Raising a lower bound a few operators at a time: 4 electrons in 6 orbitals of the acetaldehyde enolate with its C2–O bond stretched to 3.10 Å

The acetaldehyde enolate (C₂H₃O⁻, SMILES C=C[O-], with its heavy atoms numbered from the left), with its C2–O bond stretched from 1.26 to 3.10 Å. It lies in the xy plane. Bond lengths in Å: C1–C2 1.35. We keep 4 electrons in 6 localized RHF/6-31G orbitals, and freeze the other 20. Filled in the mean field: 1 = sp(C2), 2 = πz(C1–C2). Empty: 3 = p(O), 4 = πz*(C1–C2), 5 = outer sp(C2), 6 = outer πz(C1–C2). Outer orbitals lie beyond the valence shells.

Let a_p and b_p remove an up and a down electron from orbital p, and E_pq = a_p†a_q + b_p†b_q. Then H = Σ h_pq E_pq + ½ Σ (pq|rs) (E_pq E_rs − δ_qr E_ps) is defined by these rounded integrals, with h_pq = h_qp and (pq|rs) = (qp|rs) = (rs|pq). Any others are set to zero. That can drop small repulsion integrals, apart from their mean field, which we add to h. With that and the rounding, this H is only a model of the active space. Energies are in millihartree.
h11 = −1334, h22 = −1215, h33 = −592, h44 = −1059, h55 = −459, h66 = −390, h13 = −225, h15 = 215, h24 = 154, h26 = 186, h35 = 140, h46 = −105
(11|11) = 551, (11|22) = 333, (11|33) = 292, (11|44) = 422, (11|55) = 514, (11|66) = 342, (22|22) = 444, (22|33) = 169, (22|44) = 445, (22|55) = 323, (22|66) = 402, (33|33) = 695, (33|44) = 193, (33|55) = 276, (33|66) = 174, (44|44) = 507, (44|55) = 408, (44|66) = 427, (55|55) = 508, (55|66) = 340, (66|66) = 392
(12|12) = 18, (13|13) = 78, (14|14) = 43, (15|15) = 105, (16|16) = 10, (24|24) = 128, (25|25) = 7, (26|26) = 63, (35|35) = 35, (45|45) = 16, (46|46) = 80, (56|56) = 21
(11|13) = 99, (11|15) = −107, (11|24) = −106, (11|26) = −58, (11|35) = −63, (11|46) = 72, (22|13) = 63, (22|15) = −54, (22|24) = 31, (22|26) = −77, (22|35) = −36, (22|46) = −9, (33|13) = −123, (33|15) = −20, (33|24) = −31, (33|26) = −11, (33|35) = 71, (33|46) = 15, (44|13) = 89, (44|15) = −95, (44|24) = −35, (44|26) = −101, (44|35) = −57, (44|46) = 38, (55|13) = 90, (55|15) = −104, (55|24) = −100, (55|26) = −57, (55|35) = −64, (55|46) = 74, (66|13) = 65, (66|15) = −62, (66|26) = −72, (66|35) = −40, (66|46) = 9
(12|14) = −27, (12|16) = −6, (12|34) = −8, (12|45) = 8, (12|56) = 17, (13|15) = −44, (13|24) = −29, (13|26) = −20, (13|35) = −47, (13|46) = 25, (14|16) = 10, (14|23) = −7, (14|34) = 13, (14|45) = −13, (14|56) = −26, (15|24) = 40, (15|26) = 36, (15|35) = 39, (15|46) = −49, (16|25) = 8, (16|45) = −12, (24|26) = −10, (24|35) = 22, (24|46) = −82, (25|45) = −9, (26|35) = 17, (34|56) = −8, (35|46) = −23, (45|56) = 7

E₀ is the lowest energy of this finite-basis H for 4 electrons with total spin 0. ⟨H⟩ is linear in the moments γ_pq = ⟨E_pq⟩ and Γ(pq|rs) = ⟨E_pq E_rs⟩ − δ_qr γ_ps, the spin-free one- and two-electron reduced density matrices (RDMs). As H is real, we can take the state to be real, with γ_pq = γ_qp and Γ(pq|rs) = Γ(rs|pq) = Γ(qp|sr). Minimizing ⟨H⟩ over all values of the moments that meet a chosen set of necessary conditions is a semidefinite program, and gives a lower bound (the variational 2-RDM method, or bootstrap).

Our operators are the excitations E_pq, the triplet excitations M_pq = √6 b_p†a_q, the singlet pairs S_pq = b_q a_p + b_p a_q, the triplet pairs T_pq = √6 a_q a_p, the hole pairs S† and T†, and c_p = √2 a_p and c†. The square roots only clear fractions. Averaging a state over all directions of its spin leaves γ and Γ unchanged, so we always do so, for trial states too. Then γ and Γ determine the averages of our operators' products. Normal ordering gives
⟨E_pq†E_rs⟩ = δ_pr γ_qs + Γ(qp|rs)
⟨M_pq†M_rs⟩ = 3δ_pr γ_qs − Γ(qp|rs) − 2Γ(qs|rp)
⟨S_pq†S_rs⟩ = Γ(pr|qs) + Γ(ps|qr)
⟨T_pq†T_rs⟩ = Γ(pr|qs) − Γ(ps|qr)
For holes, add 2δ_pq w_rs + 2δ_rs w_pq − δ_ps w_rq − δ_rq w_ps to each Γ(pq|rs), where w = δ − γ.

The N-representability conditions that we impose are:
- Sum rules, two for the number of electrons and one for the total spin: Σ γ_pp = 4, Σ_r Γ(pq|rr) = 3γ_pq and Σ_r Γ(pr|rq) = 0.
- Box bounds: 0 ≤ γ_pp ≤ 2, 0 ≤ Γ(pp|qq) ≤ 4, and any other γ is within ±1 and Γ within ±2.
- ⟨A†A⟩ ≥ 0 for each single operator A above.
- The square O†O has ⟨O†O⟩ ≥ 0 for every real combination O of the operators in a chosen basis, so that their moment matrix ⟨A†B⟩ is positive semidefinite. It has a block for each type of operator, and the constant 1 counts as type E. Complete blocks give the P (S, T), Q (S†, T†) and G (E, M) conditions.

This H is small enough to diagonalize, so we do that first. To make a trial state, we take the main kets of the exact lowest state, and optimize and round their amplitudes. This trial state, which we don't normalize, gives an upper bound. In its kets, pq creates the singlet pair a_p†b_q† + a_q†b_p†, and pp creates a_p†b_p†.
ψ = 200|11 22⟩ − 38|11 44⟩ − 35|13 22⟩ − 33|22 33⟩ + 12|22 35⟩ − 11|12 34⟩ − 9|11 24⟩ + 9|13 44⟩ − 9|22 44⟩ − 9|22 55⟩ + 8|33 44⟩ − 5|11 26⟩ − 5|11 66⟩ + 5|13 26⟩ + 5|24 33⟩ + 4|13 24⟩ − 4|15 24⟩ + 3|11 46⟩ − 3|15 22⟩ − 3|35 44⟩ − 2|15 26⟩ − 2|22 46⟩ + 2|26 33⟩ + 2|44 55⟩ + |12 56⟩
Its energy is U ≈ −2871.429, and its correlation energy, counted from its first ket, is 64. The orbitals hold 1.85, 1.90, 0.13, 0.10, 0.01 and 0.01 electrons. By the gap we mean U minus the lower bound, and by a gain or loss a rise or fall of the lower bound. We also solve with complete blocks beforehand, and use that bound and E₀ to judge our progress and decide when to stop.

We start with the operators that act only within orbitals {2, 4}:
Block E: 1, E22, E24, E42, E44
Block M: M22, M24, M42, M44
Block S: S22, S24, S44
Block S†: S22†, S24†, S44†
Block T: T24
Block T†: T24†
Block c: c2, c4
Block c†: c2†, c4†
The bound is then −13286.

At each step we look for single operators or small groups that would rule out the current minimizer, and shortlist them, mainly by cheap estimates that use ψ. We try each candidate by solving again, and keep the one that raises the bound most per operator. Those that we show or work through are picked afterwards: the winner, and a sample that favours large gains and violations. Choices are made before rounding, and ties or very near ties are broken arbitrarily. Gains, losses and computed bounds follow from the rounded gaps, so a very small gain or loss shows as zero. Moments, matrix entries, weights and other diagnostics are each rounded from unrounded values, so they can disagree in the last digits, or show as zero when small. Numbers are computed in floating point unless they are called proved. Proved bounds are rounded outwards, and the windows between them come from the printed numbers, as do percentages. By the minimizer we mean the optimal moments, taken near their analytic centre if they aren't unique.

In tables, O combines the new operators, and perhaps some already in the basis, so that its square has a negative average at the minimizer.

Steps 1 to 14, showing only what we keep:
step | gap | add | O | ⟨O†O⟩ | in ψ | gain
1 | 10415 | E64 | E24 − E64 | −3.9 | 0.20 | 752
2 | 9663 | E15 | E15 + E24 | −3.8 | 0.17 | 679
3 | 8984 | E33 | E15 + E33 | −4.0 | 0.16 | 787
4 | 8197 | E13, E35 | E13 − E33 − E35 | −12 | 0.2 | 2335
5 | 5862 | E66 | E66 − 0.9 E64 | −4.1 | 0.08 | 993
6 | 4869 | E26 | E26 + 0.7 E35 − 0.7 E66 | −5.6 | 0.02 | 866
7 | 4003 | E31 | E31 − E33 + 0.8 E13 | −6.7 | 2.1 | 924
8 | 3079 | E51 | E35 + E51 + 0.9 E15 | −5.8 | 1.8 | 657
9 | 2422 | E46 | E35 − E46 | −3.8 | 0.03 | 371
10 | 2051 | S11† | S11† − S24† | −7.9 | 0.19 | 209
11 | 1842 | E62 | E26 + 0.6 E62 | −1.7 | 0.64 | 190
12 | 1652 | S13† | S13† − S24† | −7.6 | 0.16 | 132
13 | 1520 | E53 | E35 + 0.9 E53 | −3.2 | 0.15 | 112
14 | 1408 | M13 | M13 − M44 | −7.7 | 0.22 | 99

The dual solution is a certificate: it writes ⟨H⟩ as the bound plus nonnegative terms, such as weighted squares. A term's slack is its value in ψ, so the slacks add up to the gap and show where the bound, or ψ, falls short. In a tight certificate, an operator's square can therefore have a large weight only if the operator nearly annihilates ψ. A certificate's split into squares isn't unique, so squares that we quote in different places can come from different splits.

Step 15. The gap is 1309. We try 30 candidates, and show 14.
Slack in each block or other part of the certificate, leaving out any that rounds to zero: box bounds 1196, single operators 8, E 74, M 9, S† 22.
Terms with most slack, taking at most one from each block: 52(2 − Γ(14|65)) has 104; 52(2 − Γ(14|56)) has 104; 36(2 − Γ(12|41)) has 68.
(a) The minimizer has Γ(24|55) = −2 (0.00 in ψ; coefficient −200 in ⟨H⟩, counting every term with this moment), γ44 = 0.12, γ55 = 0.02, Γ(22|44) = 0.02, Γ(24|42) = 0.02, Γ(25|54) = 0.05 and Γ(55|55) = 0. For O = M55 − 0.9 M24,
⟨O†O⟩ = [3γ55 − 3Γ(55|55)] + 0.81[3γ44 − 2Γ(22|44) − Γ(24|42)] + 1.8[Γ(24|55) + 2Γ(25|54)] = 0.06 + 0.24 − 3.42 = −3.12, against 0.22 in ψ.
Adding M55 would constrain Γ(24|55), whose box-bound term has slack 15. It gains 43.
(b) The minimizer has Γ(14|65) = 2 (0.00 in ψ; coefficient −52 in ⟨H⟩), Γ(11|66) = 0, Γ(15|64) = 0.00, Γ(16|61) = 0, Γ(44|55) = 0.01 and Γ(45|54) = −0.01. For O = T16 − T45,
⟨O†O⟩ = [Γ(11|66) − Γ(16|61)] + [Γ(44|55) − Γ(45|54)] − 2[Γ(14|65) − Γ(15|64)] = 0.00 + 0.02 − 4.00 = −3.98, against 0.02 in ψ.
Adding T16 and T45 would constrain Γ(14|65), whose box-bound term has slack 104. They gain 103, though neither helps alone.
(c) The minimizer has Γ(14|56) = 2 (0.00 in ψ; coefficient −52 in ⟨H⟩) and Γ(12|56) = −2 (0.00 in ψ; coefficient 34 in ⟨H⟩). For A = M16, B = M25 and C = M45,
⟨A†A⟩ = 3γ66 − 2Γ(11|66) − Γ(16|61) = 0.03
⟨A†B⟩ = −2Γ(12|56) − Γ(16|52) = 6, ⟨B†B⟩ = 3γ55 − 2Γ(22|55) − Γ(25|52) = 0.04
⟨A†C⟩ = −2Γ(14|56) − Γ(16|54) = −6, ⟨B†C⟩ = −2Γ(24|55) − Γ(25|54) = 3.95, ⟨C†C⟩ = 3γ55 − 2Γ(44|55) − Γ(45|54) = 0.06
So O = A − 0.9B + 0.9C has ⟨O†O⟩ = −28, against less than 0.1 in ψ.
Adding M16, M25 and M45 would constrain Γ(14|56), Γ(12|56), Γ(16|54), Γ(16|52) and Γ(24|55), whose box-bound terms have slack 104 + 68 + 48 + 32 + 15 = 267. They gain 268, though none of them helps alone.
Gains from other candidates: E11 → 81; E55 → 81; M11 → 89; M15 → 88; M31 → 8; M51 → 50; S15 → 51; S55 → 82; S15† → 51; S55† → 78; T15 → 0.
We keep M16, M25 and M45. Since M45 takes an electron from the nearly empty outer sp(C2), it nearly annihilates ψ, and its square averages to only 0.034 there. The new certificate has M45 in the square of M16 + 0.58 M45 − 0.23 M25, with weight 22, and its cross terms with M45 supply all of the coefficient −52 of Γ(14|56) in ⟨H⟩.

Step 16. The gap is 1041. We try 30 candidates, and show 11.
(a) The minimizer has Γ(14|65) = 2 (0.00 in ψ; coefficient −52 in ⟨H⟩), γ44 = 0.12, γ66 = 0.01, Γ(14|41) = −0.12 and Γ(56|65) = −0.01. For O = E14 − E56,
⟨O†O⟩ = [γ44 + Γ(14|41)] + [γ66 + Γ(56|65)] − 2Γ(14|65) = 0.00 + 0.00 − 4.00 = −4.00, against 0.02 in ψ.
Adding E14 and E56 would constrain Γ(14|65), whose box-bound term has slack 104. They gain 104, though neither helps alone.
(b) The minimizer has Γ(25|45) = 2 (0.00 in ψ; coefficient −18 in ⟨H⟩), γ55 = 0.02, Γ(22|55) = 0.02, Γ(25|52) = −0.02, Γ(44|55) = 0 and Γ(45|54) = 0. For O = M25 + M54,
⟨O†O⟩ = [3γ55 − 2Γ(22|55) − Γ(25|52)] + [3γ44 − 2Γ(44|55) − Γ(45|54)] − 6Γ(25|45) = 0.04 + 0.36 − 12.00 = −11.60, against 0.3 in ψ.
Adding M54 would constrain Γ(16|45), Γ(25|45) and Γ(45|45), whose box-bound terms have slack 48 + 36 + 32 = 116. It gains 112.
(c) The minimizer has Γ(35|55) = 2 (0.00 in ψ; coefficient −128 in ⟨H⟩), Γ(46|55) = −2 (0.00 in ψ; coefficient 148 in ⟨H⟩), Γ(35|53) = 0.01, Γ(35|64) = 0.01, Γ(46|64) = 0.00 and Γ(55|55) = 0. For O = E55 − 0.7 E35 + 0.7 E46,
⟨O†O⟩ = [γ55 + Γ(55|55)] + 0.49[γ55 + Γ(35|53)] + 0.49[γ66 + Γ(46|64)] − 1.4Γ(35|55) + 1.4Γ(46|55) − 0.98Γ(35|64) = 0.02 + 0.01 + 0.00 − 2.80 − 2.80 − 0.01 = −5.58, against 0.04 in ψ.
Adding E55 would constrain Γ(15|55), Γ(46|55), Γ(35|55) and Γ(26|55), whose box-bound terms have slack 12 + 8 + 4 + 4 = 28. It gains 57.
Gains from other candidates: M14 → 71; M15 → 88; M33 → 58; M61 → 75; M65 → 12; S55 → 82; S66† → 20; T16 and T45 → 103.
We keep M54, which moves an electron from πz*(C1–C2) to outer sp(C2) and flips its spin.

Step 17. The gap is 929. We try 30 candidates, and show 9.
Slack by part: box bounds 810, single operators 8, E 77, M 12, S† 22.
(a) The minimizer has Γ(14|16) = −2 (−0.02 in ψ; coefficient 20 in ⟨H⟩), γ11 = 1.53, γ66 = 0.02, Γ(11|44) = 0.14, Γ(11|66) = 0, Γ(14|41) = −0.14 and Γ(16|61) = 0. For O = M16 − 0.7 M41,
⟨O†O⟩ = [3γ66 − 2Γ(11|66) − Γ(16|61)] + 0.49[3γ11 − 2Γ(11|44) − Γ(14|41)] + 4.2Γ(14|16) = 0.06 + 2.18 − 8.40 = −6.16, against 2.5 in ψ.
Adding M41 would constrain Γ(14|45), Γ(14|54) and Γ(14|16), whose box-bound terms have slack 52 + 52 + 40 = 144. It gains 116.
(b) The minimizer has Γ(14|54) = 2 (0.00 in ψ; coefficient −26 in ⟨H⟩), γ44 = 0.14, γ55 = 0.02, Γ(44|55) = 0 and Γ(45|54) = 0. For O = M14 + M45,
⟨O†O⟩ = [3γ44 − 2Γ(11|44) − Γ(14|41)] + [3γ55 − 2Γ(44|55) − Γ(45|54)] − 6Γ(14|54) = 0.28 + 0.06 − 12.00 = −11.66, against 0.1 in ψ.
Adding M14 would constrain Γ(14|45), Γ(14|54), Γ(12|54) and Γ(14|61), whose box-bound terms have slack 52 + 52 + 32 + 12 = 148. It gains 110.
Gains from other candidates: E11 → 56; E14 and E56 → 103; M52 → 41; M61 → 45; M65 → 39; S46† → 38; T16 and T45 → 103.
We keep M41, which moves an electron from sp(C2) to πz*(C1–C2) and flips its spin.

Step 18. The gap is 813. We try 31 candidates, and show 11.
Terms with most slack: 52(2 − Γ(14|65)) has 104; 34(2 + Γ(12|65)) has 68; 30(2 − Γ(12|41)) has 57.
(a) The minimizer has Γ(45|65) = −2 (0.00 in ψ; coefficient 14 in ⟨H⟩), γ44 = 0.18, γ55 = 0.04, Γ(44|55) = 0, Γ(45|54) = 0, Γ(55|66) = 0.02 and Γ(56|65) = −0.02. For O = M54 − M65,
⟨O†O⟩ = [3γ44 − 2Γ(44|55) − Γ(45|54)] + [3γ55 − 2Γ(55|66) − Γ(56|65)] + 6Γ(45|65) = 0.54 + 0.10 − 12.00 = −11.36, against 0.3 in ψ.
Adding M65 would constrain Γ(14|65), Γ(45|65), Γ(46|55) and Γ(26|55), whose box-bound terms have slack 104 + 28 + 8 + 4 = 144. It gains 96.
(b) The minimizer has Γ(16|16) = −2 (0.00 in ψ; coefficient 10 in ⟨H⟩), γ11 = 1.57, γ66 = 0.02, Γ(11|11) = 1.39 and Γ(66|66) = 0. For O = S11† + 0.7 S66†,
⟨O†O⟩ = [4 − 4γ11 + 2Γ(11|11)] + 0.49[4 − 4γ66 + 2Γ(66|66)] + 2.8Γ(16|16) = 0.50 + 1.92 − 5.60 = −3.18, against 2.1 in ψ.
Adding S66† would constrain Γ(16|16), whose box-bound term has slack 20. It gains 20.
Gains from other candidates: E14 and E56 → 103; E34, E56 and E65 → 104; M11 → 88; M15 → 49; M56 → 39; S55 and S66 → 67; S15† → 16; S26† → 23; T16 and T45 → 103.
We keep M65, which moves an electron from outer sp(C2) to outer πz(C1–C2) and flips its spin. Since M65 takes an electron from the nearly empty outer sp(C2), it nearly annihilates ψ, and its square averages to only 0.036 there. The new certificate has M65 in the square of M65 + 0.23 M41 + …, with weight 115, and its cross terms with M65 supply all of the coefficient −52 of Γ(14|65) in ⟨H⟩.

Step 19. The gap is 717. We try 30 candidates, and show 8.
(a) The minimizer has Γ(12|16) = 2 (0.00 in ψ; coefficient −12 in ⟨H⟩), γ11 = 1.59, γ66 = 0.02, Γ(11|22) = 2.88, Γ(11|66) = 0, Γ(12|21) = −1.53 and Γ(16|61) = 0. For O = M16 + M21,
⟨O†O⟩ = [3γ66 − 2Γ(11|66) − Γ(16|61)] + [3γ11 − 2Γ(11|22) − Γ(12|21)] − 6Γ(12|16) = 0.06 + 0.54 − 12.00 = −11.40, against 0.2 in ψ.
Adding M21 would constrain Γ(12|65), Γ(12|41), Γ(12|54), Γ(12|45) and Γ(12|16), whose box-bound terms have slack 68 + 57 + 32 + 32 + 24 = 213. It gains 93.
(b) The minimizer has Γ(56|56) = −2 (0.00 in ψ; coefficient 21 in ⟨H⟩), γ55 = 0.08, Γ(55|66) = 0 and Γ(56|65) = 0. For O = M56 − M65,
⟨O†O⟩ = [3γ66 − 2Γ(55|66) − Γ(56|65)] + [3γ55 − 2Γ(55|66) − Γ(56|65)] + 6Γ(56|56) = 0.06 + 0.24 − 12.00 = −11.70, against 0.1 in ψ.
Adding M56 would constrain Γ(56|56) and Γ(16|54), whose box-bound terms have slack 42 + 4 = 46. It gains 55.
Gains from other candidates: E11 → 40; E21 and E65 → 65; M33 → 53; S11, S55 and S66 → 112; T16 and T25 → 68; T13† → 4.
We keep M21, which moves an electron from sp(C2) to πz(C1–C2) and flips its spin.

Step 20. The gap is 624. We try 31 candidates, and show 13.
Slack by part: box bounds 394, single operators 8, E 98, M 98, S 1, S† 24, T 1.
(a) The minimizer has Γ(12|54) = −2 (0.00 in ψ; coefficient 16 in ⟨H⟩) and Γ(14|52) = 0.61 (0.00 in ψ; coefficient 0 in ⟨H⟩). For A = T24† and B = T15†,
⟨A†A⟩ = 6 − 3γ22 − 3γ44 + Γ(22|44) − Γ(24|42) = 0.32
⟨A†B⟩ = Γ(12|54) − Γ(14|52) = −2.61, ⟨B†B⟩ = 6 − 3γ11 − 3γ55 + Γ(11|55) − Γ(15|51) = 0.91
So O = A + 0.9B has ⟨O†O⟩ = −3.6, against 0.36 in ψ.
Adding T15† would constrain Γ(12|54), whose box-bound term has slack 32. It gains 22.
(b) The minimizer has Γ(12|41) = 2 (0.10 in ψ; coefficient −54 in ⟨H⟩), γ11 = 1.58, γ44 = 0.25, Γ(11|11) = 1.54, Γ(11|24) = −0.05, Γ(22|44) = 0.07 and Γ(24|42) = 0.07. For O = M11 + 0.9 M24,
⟨O†O⟩ = [3γ11 − 3Γ(11|11)] + 0.81[3γ44 − 2Γ(22|44) − Γ(24|42)] − 1.8[Γ(11|24) + 2Γ(12|41)] = 0.12 + 0.44 − 7.11 = −6.55, against 0.30 in ψ.
Adding M11 would constrain Γ(12|41), whose box-bound term has slack 57. It gains 91.
(c) The minimizer has Γ(56|56) = −2 (0.00 in ψ; coefficient 21 in ⟨H⟩), γ55 = 0.12, γ66 = 0.03, Γ(55|66) = 0 and Γ(56|65) = 0. For O = M56 − M65,
⟨O†O⟩ = [3γ66 − 2Γ(55|66) − Γ(56|65)] + [3γ55 − 2Γ(55|66) − Γ(56|65)] + 6Γ(56|56) = 0.09 + 0.36 − 12.00 = −11.55, against 0.1 in ψ.
Adding M56 would constrain Γ(56|56), Γ(16|54) and Γ(16|52), whose box-bound terms have slack 42 + 4 + 2 = 48. It gains 83.
Gains from other candidates: E12 and E14 → 57; E43, E56 and E65 → 102; E55 → 41; M12 → 20; M14 → 86; M15 → 48; M33 → 73; S11, S55 and S66 → 121; S55† → 25; T15 → 28.
We keep M11, which flips the spin in sp(C2). The new certificate has M11 in the square of M24 + 0.67 M11 − 0.44 M44 − 0.21 M22 + …, with weight 26, and its cross terms with M11 supply 14 of the coefficient 18 of Γ(12|21) in ⟨H⟩.

Step 21. The gap is 533. We try 30 candidates, and show 12.
Terms with most slack: the square of M65 + 0.45 M41 + 0.43 M45 + 0.18 M54 + … with weight 60 has 64; the square of E33 − 0.47 E13 + 0.31 E15 − 0.48 + … with weight 282 has 62.
(a) The minimizer has Γ(12|54) = −2 (0.00 in ψ; coefficient 16 in ⟨H⟩), γ44 = 0.23, γ55 = 0.11, Γ(11|44) = 0.28, Γ(14|41) = −0.23, Γ(14|52) = 0.71, Γ(22|55) = 0.10 and Γ(25|52) = −0.10. For O = M14 − M25,
⟨O†O⟩ = [3γ44 − 2Γ(11|44) − Γ(14|41)] + [3γ55 − 2Γ(22|55) − Γ(25|52)] + 2[2Γ(12|54) + Γ(14|52)] = 0.36 + 0.23 − 6.58 = −5.99, against 0.06 in ψ.
Adding M14 would constrain Γ(12|54), Γ(14|61) and Γ(16|54), whose box-bound terms have slack 32 + 16 + 4 = 52. It gains 81.
(b) The minimizer has Γ(56|56) = −2 (0.00 in ψ; coefficient 21 in ⟨H⟩), γ66 = 0.03, Γ(55|66) = 0 and Γ(56|65) = 0. For O = M56 − M65,
⟨O†O⟩ = [3γ66 − 2Γ(55|66) − Γ(56|65)] + [3γ55 − 2Γ(55|66) − Γ(56|65)] + 6Γ(56|56) = 0.09 + 0.33 − 12.00 = −11.58, against 0.1 in ψ.
Adding M56 would constrain Γ(56|56), Γ(16|54) and Γ(16|52), whose box-bound terms have slack 42 + 4 + 2 = 48. It gains 78.
(c) The minimizer has Γ(15|55) = −2 (0.00 in ψ; coefficient −208 in ⟨H⟩) and Γ(35|55) = 2 (0.00 in ψ; coefficient −128 in ⟨H⟩). For A = M55, B = M15 and C = M35,
⟨A†A⟩ = 3γ55 − 3Γ(55|55) = 0.34
⟨A†B⟩ = −3Γ(15|55) = 6, ⟨B†B⟩ = 3γ55 − 2Γ(11|55) − Γ(15|51) = 0
⟨A†C⟩ = −3Γ(35|55) = −6, ⟨B†C⟩ = −2Γ(13|55) − Γ(15|53) = 0.64, ⟨C†C⟩ = 3γ55 − 2Γ(33|55) − Γ(35|53) = 0.10
So O = A − 0.8B + 0.7C has ⟨O†O⟩ = −18, against 0.1 in ψ.
Adding M15, M35 and M55 would constrain Γ(25|54), Γ(15|55) and Γ(35|55), whose box-bound terms have slack 31 + 12 + 4 = 47. They gain 98, and separately they gain 53, 4 and 45.
Gains from other candidates: E11 → 70; E34, E56 and E65 → 103; E55 → 70; E56 and E65 → 40; M15 → 53; S15 → 51; S55 and S66 → 74; T15 → 28; T13† → 3.
We keep M14, which moves an electron from πz*(C1–C2) to sp(C2) and flips its spin.

Step 22. The gap is 452. We try 30 candidates, and show 8.
(a) The minimizer has Γ(11|15) = 1.89 (−0.02 in ψ; coefficient −214 in ⟨H⟩), γ11 = 1.50, γ15 = −0.11, γ55 = 0.11, Γ(11|11) = 1.24, Γ(11|55) = 0.11 and Γ(15|51) = 0.11. For O = M15 + 0.9 M11,
⟨O†O⟩ = [3γ55 − 2Γ(11|55) − Γ(15|51)] + 0.81[3γ11 − 3Γ(11|11)] + 1.8[3γ15 − 3Γ(11|15)] = 0.00 + 0.63 − 10.80 = −10.17, against 0.1 in ψ.
Adding M15 gains 42.
(b) The minimizer has Γ(16|52) = 2 (0.00 in ψ; coefficient 16 in ⟨H⟩), γ22 = 1.63, Γ(11|22) = 2.67, Γ(12|21) = −1.35, Γ(12|56) = −1.08, Γ(55|66) = 0 and Γ(56|65) = 0. For O = M65 + 0.9 M12,
⟨O†O⟩ = [3γ55 − 2Γ(55|66) − Γ(56|65)] + 0.81[3γ22 − 2Γ(11|22) − Γ(12|21)] − 1.8[Γ(12|56) + 2Γ(16|52)] = 0.33 + 0.73 − 5.26 = −4.20, against 0.34 in ψ.
Adding M12 would constrain Γ(12|61) and Γ(16|52), whose box-bound terms have slack 21 + 2 = 23. It gains 29.
(c) The minimizer has Γ(34|65) = 2 (0.00 in ψ; coefficient −16 in ⟨H⟩), Γ(33|66) = 0.05, Γ(35|64) = 0.03, Γ(36|63) = −0.03, Γ(44|55) = 0 and Γ(45|54) = 0. For O = T36 − T45,
⟨O†O⟩ = [Γ(33|66) − Γ(36|63)] + [Γ(44|55) − Γ(45|54)] − 2[Γ(34|65) − Γ(35|64)] = 0.08 + 0.00 − 3.94 = −3.86, against less than 0.01 in ψ.
Adding T36 and T45 would constrain Γ(34|65), whose box-bound term has slack 32. They gain 31, though neither helps alone.
Gains from other candidates: E43, E56 and E65 → 102; E56 and E65 → 40; M55 → 37; M56 → 104; T13† → 3.
We keep M56, which moves an electron from outer πz(C1–C2) to outer sp(C2) and flips its spin.

Step 23. The gap is 348. We try 31 candidates, and show 8.
Slack by part: box bounds 193, single operators 4, E 100, M 38, S† 13.
add | O | ⟨O†O⟩ | in ψ | gain
E11 | E15 − E35 − 0.8 E11 | −3.7 | 2.5 | 65
M15 | M15 + 0.9 M11 | −10 | 0.1 | 26
M26 | M26 + 0.9 M11 | −6.3 | 0.19 | 21
M33 | M24 − 0.9 M33 | −4.2 | 0.32 | 24
M52 | M25 − 0.7 M52 | −5.8 | 2.8 | 44
M61 | M16 − 0.7 M61 | −6.0 | 2.7 | 48
S36, S45 | S36 − S45 | −4.1 | <0.01 | 32
T36, T45 | T36 − T45 | −3.8 | <0.01 | 30
We keep E11, which counts the electrons in sp(C2). The sum E11 + E33 counts the electrons in sp(C2) and p(O) together, and that number fluctuates much less than its parts: its variance is 0.023 in ψ, against 0.20 for E11 alone. The new certificate has E11 in the square of E33 + 0.53 E11 − 0.36 E13 − 1.06 + …, with weight 195, and its cross terms with E11 supply −75 of the coefficient −450 of γ13 in ⟨H⟩.

Steps 24 to 39, showing only what we keep:
step | gap | add | O | ⟨O†O⟩ | in ψ | gain
24 | 282.8 | M61 | M16 − 0.7 M61 | −6.1 | 2.7 | 59.2
25 | 223.6 | M34 | M34 − 0.7 M21 + 0.7 M65 | −5.5 | 0.38 | 36.7
26 | 186.9 | M36 | M36 + M45 | −5.7 | 0.05 | 32.7
27 | 154.2 | S55† | S22† + 0.7 S55† | −3.2 | 2.1 | 17.8
28 | 136.4 | M26 | M26 + 0.9 M11 | −5.9 | 0.19 | 17.9
29 | 118.5 | M31 | M13 − 0.6 M31 | −1.5 | 1.0 | 12.7
30 | 105.8 | M15 | M15 − M26 | −1.5 | 0.03 | 18.1
31 | 87.7 | M46 | M46 + 0.9 M15 | −0.85 | 0.040 | 11.8
32 | 75.9 | M51 | M26 − 0.3 M51 | −0.40 | 0.49 | 9.5
33 | 66.4 | S13, S33 | S33 − 0.6 S13 | −0.31 | 0.013 | 13.1
34 | 53.3 | S35 | S35 + 0.9 S33 | −0.33 | 0.032 | 10.3
35 | 43.0 | S11 | S33 + 0.8 S44 + 0.4 S11 | −0.49 | 0.23 | 5.3
36 | 37.7 | S55 | S55 + 0.7 S44 + 0.3 S22 | −0.33 | 0.12 | 5.9
37 | 31.8 | S66 | S66 + 0.7 S44 + 0.3 S22 | −0.26 | 0.078 | 4.4
38 | 27.35 | M62 | M15 + M26 + 0.3 M11 − 0.1 M51 − 0.1 M62 | −0.078 | 0.052 | 1.71
39 | 25.64 | M35 | M35 + 0.9 M44 | −0.48 | 0.081 | 1.66

With 43 operators added, the bound is −2895.41 and the gap is 23.98. We stop here to keep the program small.

Gains from completing one block: E → 13.86; M → 6.47; S → 9.23; S† → 4.13; T → 6.63; T† → 1.19.
Completing every block, which gives all of P, Q and G, would leave a gap of 5.42. Adding the T1 and T2 conditions as well, ⟨O†O + OO†⟩ ≥ 0 for every cubic O, would leave 0.846.

A cheaper search takes the candidate with the highest score per operator at each step, without trying the others. Let −v be the lowest eigenvalue that the candidate's block would have at the minimizer, and s the average in ψ of that eigenvector's square. To offset the factors √6, we divide the violations in blocks M, T and T† by 3 before comparing them. From the same start, each score picks up to 13 operators, and stops sooner if it finds no candidate that fits. These are its picks, and the gap after each:
By the violation v: S26 → 9939; S46 → 9483; S66 → 9033; S55 → 8881; S11 → 8389; S15 → 7996; S13 → 7496; S33 → 6304; S35 → 5460; E15 → 4935; E35 → 4577; E26 → 4024; E13 → 3532.
By the relative violation v/(v + s): S15 → 10363; S35 → 10223; T15 → 10191; T35 → 10115; T46 → 10115; T13 → 9843; S33 → 9184; S13 → 7969; S55 → 7514; S26 → 6974; T26 → 6822; S46 → 5667; S66 → 5153.
By their product v²/(v + s): S26 → 9939; S46 → 9483; S66 → 9033; S55 → 8881; S15 → 8592; S11 → 7996; S13 → 7496; S33 → 6304; S35 → 5460; E15 → 4935; E35 → 4577; E26 → 4024; E13 → 3532.
The search above left 1520 after 13 operators.

The sum-of-squares certificate for the conditions that we chose, rounded to rational numbers and verified in exact arithmetic, proves E₀ ≥ −2895.42. These are some of its main squares:
weight | operator | slack
323 | E15 + 0.3 E33 − 0.17 E13 − 0.24 + … | 1.8
123 | E24 − 0.84 E46 + 0.71 E22 − 1.17 + … | 1.9
115 | S33 − 0.64 S13 + 0.41 S35 + 0.07 S55 + … | 0.1
67 | E33 + 0.61 E11 + 0.58 E35 − 0.83 + … | 1.2
51 | M13 − 0.17 M44 − 0.16 M31 − 0.12 M11 + … | 2.2
37 | S44 + 0.46 S66 − 0.44 S24 + 0.35 S55 + … | 2.7
The sum E11 + E33 counts the electrons in sp(C2) and p(O) together, and that number fluctuates much less than its parts: its variance is 0.023 in ψ, against 0.17 for E33 alone.

With the trial state, we have proved −2895.42 ≤ E₀ ≤ −2871.42, a window of 24.00, or 38% of ψ's correlation energy. Our earlier diagonalization gave E₀ ≈ −2872.19, so the lower bound is off by 23.23 and the upper by 0.77.